A sum of squares for five Pauli strings on two qubits

Each site has a spin ½ with Pauli matrices X, Y, Z, and a string is a product of these. Enclose the lowest eigenvalue E₀ of
  (a) H = 2X₁ + 2Y₁ − 3X₂ + 3Y₁X₂ − Z₁Z₂
  (b) H = 2X₁ − Y₁ + X₂ − Y₁X₂ + 2Z₁Z₂

Bounds are rounded outwards (lower ones down, upper ones up). Unless stated otherwise, percentages come from the rounded numbers as printed.

(a) Giving each term its own lowest eigenvalue, E₀ ≥ −11. The aim is to write the energy as a constant plus squares A†A, whose means cannot be negative. In A†A, two strings with real coefficients leave a cross term only if they commute, and a relative factor i reverses that. Take
  A₁ = 5Z₁ − 2iX₁ + 2iY₁ − 3iX₁X₂
    A₁†A₁ = 42 + 20Y₁ + 20X₁ + 30Y₁X₂ + 12X₂
  A₂ = 4X₁ − 4X₁X₂ − Y₁Y₂
    A₂² = 33 − 32X₂ − 8Z₁Z₂
Let W = 4A₁†A₁ + 5A₂², and compare it with the energy term by term:
operator | coefficient in W | in 40H
X₁ | 4·20 = 80 | 80
Y₁ | 4·20 = 80 | 80
X₂ | 4·12 + 5·(−32) = −112 | −120
Y₁X₂ | 4·30 = 120 | 120
Z₁Z₂ | 5·(−8) = −40 | −40
1 | 4·42 + 5·33 = 333 | 0
So 40H = W − 333 − 8X₂. As ⟨W⟩ ≥ 0 and no string's mean exceeds 1 in size, E₀ ≥ (−333 − 8)/40 = −8.525.

For an upper bound, take the state (unnormalized, with Z = 1 on ↑):
  6|↑↑⟩ + 5|↑↓⟩ + (−2 − 5i)|↓↑⟩ + (−2 − 6i)|↓↓⟩ on sites 1 and 2, with ⟨X₁⟩ = −22/65, ⟨Y₁⟩ = −12/13, ⟨X₂⟩ = 64/65, ⟨Y₁X₂⟩ = −61/65, ⟨Z₁Z₂⟩ = 11/65
This gives ⟨H⟩ = 2·(−22/65) + 2·(−12/13) − 3·(64/65) + 3·(−61/65) − 11/65 = −110/13 ≤ −8.4615.

Hence −8.525 ≤ E₀ ≤ −8.4615, a gap of 0.75% of the trial energy's depth below the spectrum's mean (at 0). Numerically (uncertified) E₀ ≈ −8.4772, so the lower bound has 75% of the slack. Of the unrounded lower bound's slack in the ground state, in shares rounded to add up, the squares in turn hold 67%, 26%, and the leftover terms 7%.

(b) Term by term, E₀ ≥ −7. Take
  A₁ = 1 − Y₁ + X₂ − Y₁X₂
    A₁² = 4 − 4Y₁ + 4X₂ − 4Y₁X₂
  A₂ = 2X₁ − 2Z₁Z₂ − 3iY₁Z₂
    A₂†A₂ = 17 + 12Z₁Z₂ + 12X₁
Let W = 3A₁² + 2A₂†A₂:
operator | in W | in 12H
X₁ | 2·12 = 24 | 24
Y₁ | 3·(−4) = −12 | −12
X₂ | 3·4 = 12 | 12
Y₁X₂ | 3·(−4) = −12 | −12
Z₁Z₂ | 2·12 = 24 | 24
1 | 3·4 + 2·17 = 46 | 0
So 12H = W − 46. As ⟨W⟩ ≥ 0, E₀ ≥ −23/6 ≥ −3.8334.

For an upper bound, take the state:
  3|↑↑⟩ + (−5 + 5i)|↑↓⟩ − 7|↓↑⟩ + (2 − 2i)|↓↓⟩ on sites 1 and 2, with ⟨X₁⟩ = ⟨Z₁Z₂⟩ = −41/58, ⟨Y₁⟩ = 0, ⟨X₂⟩ = −1/2, ⟨Y₁X₂⟩ = 1/2
This gives ⟨H⟩ = 2·(−41/58) − 1/2 − 1/2 + 2·(−41/58) = −111/29 ≤ −3.8275.

Hence −3.8334 ≤ E₀ ≤ −3.8275, a gap of 0.15% of the trial energy's depth below the spectrum's mean (at 0). Numerically E₀ ≈ −3.82843, so the lower bound has 84% of the slack. The squares hold 0%, 100%.